The Hartree–Fock weight in fumaric acid, from energy moments

Fumaric acid, C₄H₄O₄, has the SMILES OC(=O)/C=C/C(=O)O, whose order numbers its heavy atoms. It is held planar, with these (y, z) in Å and their images under (y, z) → (−y, −z): O1 (−0.95, 2.80), C2 (0.07, 1.91), O3 (1.24, 2.25), C4 (−0.43, 0.51), H on O1 (−0.55, 3.69). The other hydrogens lie on the outer bisectors, with C–H = 1.09 Å. Ĥ is the Coulomb Hamiltonian of 10 π electrons (50 more are frozen) in 8 orbitals: π₁² π₂² π₃² π₄² π₅² of Hartree–Fock (RHF) in cc-pVDZ, and the 3 virtual π combinations closest to the STO-3G space. Its rounded integrals define a finite-basis problem, not the continuum one. Energies are in mEh, with totals counted from E(RHF) = −453.312 Eh. The Fock levels are π₁ −644 (23% each on O1 and O8), π₂ −636 (26% each on O1 and O8), π₃ −500 (24% each on O1 and O8), π₄ −492 (26% each on O3 and O7), π₅ −414 (39% each on C4 and C5), π₆ 122 (23% each on C4 and C5), π₇ 268 (32% each on C2 and C6) and π₈ 372 (27% each on C4 and C5). Percentages are uncertified weights of orbitals on atoms and, below, of vectors in excitations i → a of the RHF determinant (only the largest are listed).

ψ is the lowest of 600 ¹Ag states (in C₂h), with energy E₀. Bound w = |⟨Φ|ψ⟩|², for the RHF determinant Φ, from its Lanczos coefficients a_k (diagonal) and b_k, which encode its energy moments, and a sharp floor under the second level. Bounds are rounded outwards. Widths are taken from the printed bounds; other table entries, intermediate steps and diagnostics use unrounded values.

As exceptions, (V/D)², the share of the variance and the share of the slack come from the printed numbers.

The second ¹Ag level (51% π₄ → π₆), rounded down, is β = 300. A verified Cholesky factorization of Ĥ − β plus a rank-one term proves that only ψ lies below it (this step needs the whole matrix, and is not timed below). So w is Φ's whole weight below 300. These are the heaviest excitations in ψ, each with the norm V and mean energy D of its part of ĤΦ, and the first-order weight (V/D)² (all uncertified):
excitation | coupling V | energy D | (V/D)² | weight in ψ
π₅² → π₆² | 69 | 602 | 0.013 | 0.015
π₅² → π₆ π₈ | 64 | 922 | 0.0048 | 0.0087
π₃ π₄ → π₆ π₇ | 76 | 1282 | 0.0035 | 0.0064
π₃ π₅ → π₆ π₈ | 62 | 1055 | 0.0035 | 0.0056
π₅² → π₈² | 66 | 1056 | 0.0039 | 0.0036

Their V² make up 36% of the variance, b₁² = 253.04². With a₁ = 0, Cantelli's inequality gives w ≥ 300²/(300² + 253.04²) ≈ 0.584. Next, a₂ = 982.32, so the Ritz values are 491.16 ∓ √(491.16² + 253.04²) = −61.35 and 1043.67. As E₀ is below the first, averaging (Ĥ − 1043.67)² in Φ gives w ≤ (253.04² + 1043.67²)/1105.02² ≈ 0.945 (Gauss). For the other side, the pivots of the Lanczos matrix minus β start from d₁ = −300, with d₂ = 982.32 − 300 + 253.04²/300 = 895.8. Closing the chain with a* = β + b₂²/d₂ = 300 + 433.81²/895.8 = 510.1 makes β an eigenvalue, with the levels −85.2, 300 and 1277.6 (Gauss–Radau) and the lowest eigenvector (1, −0.3367, 0.2454). No spectrum with these moments has less weight below β (Chebyshev–Markov–Stieltjes), so w ≥ 1/(1 + 0.3367² + 0.2454²) ≈ 0.852.

Repeating this for 8 steps (2 ms to find a_k and b_k), the lowest levels also enclose E₀ (Lehmann, Ritz). The last column uses the uncertified w = 0.91549:
k | a_k | b_k | d_k | a* | E₀ ≥ | E₀ ≤ | w ≥ | w ≤ | width/(1 − w)
1 | 0 | 253 | −300 | 87 | −213.5 | 0 | 0.584 | 1 | 4.9
2 | 982 | 434 | 896 | 510 | −85.3 | −61.3 | 0.852 | 0.945 | 1.1
3 | 1514 | 688 | 1004 | 771 | −73.4 | −68.6 | 0.901 | 0.927 | 0.31
4 | 1688 | 872 | 917 | 1129 | −71.8 | −70.3 | 0.9109 | 0.9199 | 0.11
5 | 2149 | 880 | 1020 | 1059 | −71.29 | −70.92 | 0.9139 | 0.9170 | 0.037
6 | 2301 | 1010 | 1243 | 1121 | −71.16 | −71.04 | 0.91507 | 0.91607 | 0.012
7 | 2174 | 1076 | 1053 | 1399 | −71.121 | −71.087 | 0.91536 | 0.91574 | 0.0045
8 | 2394 | 1130 | 995 | 1582 | −71.114 | −71.102 | 0.91544 | 0.91559 | 0.0018

At k = 3, 56% of the slack is in the lower bound, whose spectrum puts 0.047 at 300. The true second level has 0.0046, and the heaviest excited levels have 0.0073 at 548 (22% π₅² → π₆²), 0.0055 at 592 (22% π₄ → π₈) and 0.0089 at 950 (16% π₁ π₄ → π₆ π₇), uncertified. Lowering β to 114 or 3 would leave w ≥ 0.850 or 0.621. Knowing E₀ = −71.11 would give Eckart's w ≥ 300/371.11 ≈ 0.808, and Gordon's w ≤ 1/(1 + (71.11/253.04)²) ≈ 0.927, and then [0.904, 0.919] at k = 2, [0.9133, 0.9163] at k = 3 and [0.91487, 0.91570] at k = 4.

Varying C4–C5 (moving its two sides rigidly), with new orbitals each time:
C4–C5 | b₁ | a₂ | b₂ | β | w ≥ (Cantelli) | w at k = 2 | w later | heaviest excitation
1.20 Å | 252 | 1030 | 415 | 338 | 0.642 | [0.880, 0.950] | [0.9264, 0.9286] at k = 5 | 0.71% π₅² → π₆²
1.33 Å | 253 | 982 | 434 | 300 | 0.584 | [0.852, 0.945] | [0.9139, 0.9170] at k = 5 | 1.5% π₅² → π₆²
1.50 Å | 255 | 934 | 460 | 249 | 0.488 | [0.803, 0.939] | [0.8945, 0.8962] at k = 6 | 3.1% π₅² → π₆²
1.60 Å | 256 | 908 | 476 | 221 | 0.427 | [0.767, 0.936] | [0.8786, 0.8810] at k = 6 | 4.5% π₅² → π₆²

So w falls at each step from 1.20 Å to 1.60 Å.